The saturation field of the spin-1 XX chain of linked triangles with single-ion anisotropy

Each cell n ∈ ℤ has spins aₙ, bₙ and cₙ of length 1 (ħ = 1), and

H = H₀ − h Sᶻ_total, with H₀ = Σₙ [−(aˣₙbˣₙ + aʸₙbʸₙ) − (bˣₙcˣₙ + bʸₙcʸₙ) − (aˣₙcˣₙ + aʸₙcʸₙ) + cˣₙaˣₙ₊₁ + cʸₙaʸₙ₊₁ − (aᶻₙ)² − (bᶻₙ)² − (cᶻₙ)²].

Bracket h_sat, the least h at which the polarized state is a ground state.

Bounds are rounded outwards (lower ones down, upper ones up), but values after ≈ are rounded to the nearest.

The polarized state has ⟨H₀⟩ = −3 per cell. A magnon (one spin lowered by a step) of momentum k costs an eigenvalue of h + T, where the Hermitian matrix T has

T_aa = 1, T_bb = 1, T_cc = 1, T_ab = −1, T_ac = −1 + e^(−ik), T_bc = −1.

With u = cos k, det(h + T) = h³ + 3h² + 2uh − h + 4u − 5. This is (h + 1)(h² + 2h − 1) at k = 0 and (h + 3)(h² − 3) at k = π. Over all k, the largest root in h occurs at k = π. Below it a magnon lowers the energy, so h_sat ≥ h₁ = √3 ≈ 1.73205.

For each spin let ν = s − Sᶻ and β = S⁺/√(2s). Then, summing the quadratic form over sites, H = const + β†(h + T)β + V, with

V = Σₙ [(h − 1) ν(aₙ)(ν(aₙ) − 1)/2 + (h − 1) ν(bₙ)(ν(bₙ) − 1)/2 + (h − 1) ν(cₙ)(ν(cₙ) − 1)/2].

Every part is nonnegative at h₁, so h_sat = h₁ exactly.

For comparison, H is the sum of the translates of

K = −(aˣ₁bˣ₁ + aʸ₁bʸ₁) − (bˣ₁cˣ₁ + bʸ₁cʸ₁) − (aˣ₁cˣ₁ + aʸ₁cʸ₁) + cˣ₁aˣ₂ + cʸ₁aʸ₂ − (1/2) [(aᶻ₁)² + (aᶻ₂)²] − (bᶻ₁)² − (cᶻ₁)² − h[(1/2) (aᶻ₁ + aᶻ₂) + bᶻ₁ + cᶻ₁],

whose polarized state lies below all its states with 1, 2, 3 and 4 magnons beyond h ≈ 1.814, 1.653, 1.362 and 1.129 respectively (no larger number needs more than the highest of these), so h_sat ≤ 1.814. Adding to K the best terms that cancel between translates gives 1.73206.

With coupling g on (aᶻₙ)² + (bᶻₙ)² + (cᶻₙ)², and 2, 3 and 4 magnons kept within spans of only 32, 16 and 10 sites, which can understate or hide their binding:

g | h₁ | reached at | from 2 to 4 magnons | best upper bound on a₁…c₂
−0.25 | (3 + 4√3)/4 ≈ 2.4821 | k = π | not needed | 2.4821
−0.5 | (1 + 2√3)/2 ≈ 2.2321 | k = π | not needed | 2.2321
−1.5 | (−1 + 2√3)/2 ≈ 1.2321 | k = π | 1.2411 (N = 2) | 1.2750
−2 | −1 + √3 ≈ 0.7321 | k = π | 0.9079 (N = 2) | 0.9814